Stability against breakup of t K⁺ K⁻ μ⁻

Four point charges move in continuous three-dimensional space, with H = Σ pᵢ²/2mᵢ + Σᵢ<ⱼ qᵢqⱼ/rᵢⱼ and ħ = 1. Particles 1 to 4 are t, K⁺, K⁻, μ⁻, with charges +1, +1, −1, −1 and masses 26.58, 4.672, 4.672, 1 in muon masses, so that energies are in muonic hartree. Only Coulomb forces act, and nothing decays. E is the bottom of the spectrum, at zero total momentum. Labels such as 13 name groups of particles. Is there a bound state, and by how much?

All bounds are rounded outwards (lower ones down, upper ones up). Percentages come from the printed numbers and, except the first trial function's, are rounded down.

By the HVZ theorem the continuum starts at the lowest breakup into two fragments. A trial energy proves binding only against lower bounds on those. A fragment with no attraction counts as 0, and a pair with attraction −g/r and ν = 1/mᵢ + 1/mⱼ has −g²/(2ν). Triples are bounded below by a verified local energy (Barta) or by their pairs. Upper bounds come from Gaussians or from their own breakups. Rounded outwards:
13 (t K⁻): g = 1, ν = 1/26.58 + 1/4.672, energy [−1.986782, −1.986781]
14 (t μ⁻): g = 1, ν = 1/26.58 + 1, energy [−0.481871, −0.481870]
23 (K⁺ K⁻): g = 1, ν = 1/4.672 + 1/4.672, energy −1.168
24 (K⁺ μ⁻): g = 1, ν = 1/4.672 + 1, energy [−0.411848, −0.411847]
123 (t K⁺ K⁻): [−1.990540, −1.986781], not shown to be below its pair 13
124 (t K⁺ μ⁻): [−0.500580, −0.498187], at least 3.3% below its pair 14
134 (t K⁻ μ⁻): [−1.989980, −1.986781], not shown to be below its pair 13
234 (K⁺ K⁻ μ⁻): [−1.169590, −1.168000], not shown to be below its pair 23

The breakups are:
fragments | their charges | energy
13 + 24 | 0, 0 | [−2.398630, −2.398628]
134 + 2 | −1, +1 | [−1.989980, −1.986781]
123 + 4 | +1, −1 | [−1.990540, −1.986781]
14 + 23 | 0, 0 | [−1.649871, −1.649870]
234 + 1 | −1, +1 | [−1.169590, −1.168000]
124 + 3 | +1, −1 | [−0.500580, −0.498187]
12 + 34 | +2, −2 | 0
The lowest is 13 + 24.

A first trial function is exp(−Σ aᵢⱼrᵢⱼ²), with a₁₃ = 4.5, a₁₄ = 0.0019, a₂₃ = 0.010, a₂₄ = 0.19 and the rest zero. Its kinetic energy is (3/2)Σaν ≈ (3/2)(4.5 × 0.2517 + 0.0019 × 1.038 + 0.010 × 0.4281 + 0.19 × 1.214) ≈ 2.054. Each ⟨1/r⟩ is √(8/(πΩ)), where Ω is the pair's resistance in a network of conductances aᵢⱼ: Ω₁₂ = 84.32, Ω₁₃ = 0.2221, Ω₁₄ = 87.87, Ω₂₃ = 84.17, Ω₂₄ = 5.219, Ω₃₄ = 87.73. The potential energy is 0.1738 − 3.386 − 0.1702 − 0.1739 − 0.6985 + 0.1704 ≈ −4.084. The total, about −2.030, is 15% short of −2.398630.

Sums of such Gaussians, with every aᵢⱼ locally optimized as a random search adds terms, under a growing cap on their widths, give in ball arithmetic the upper bounds U. Margins are relative, and rounded down.
Gaussians | U | margin below −2.398630 | seconds
1 | −2.0333 | −15.3% | 0.06
3 | −2.3227 | −3.17% | 0.2
8 | −2.3913 | −0.306% | 0.6
20 | −2.397943 | −0.0287% | 1.4
60 | −2.398392 | −0.00993% | 3.0
200 | −2.398579 | −0.00213% | 12

The best U stays 4.9×10⁻⁵ above the fragments' upper bound, with ⟨r₃₄⟩ = 70 in the last trial state. So no binding is found, though these bounds don't exclude it. A separate splitting of H into triples gives E ≥ −2.5211, so the binding energy is at most 0.123.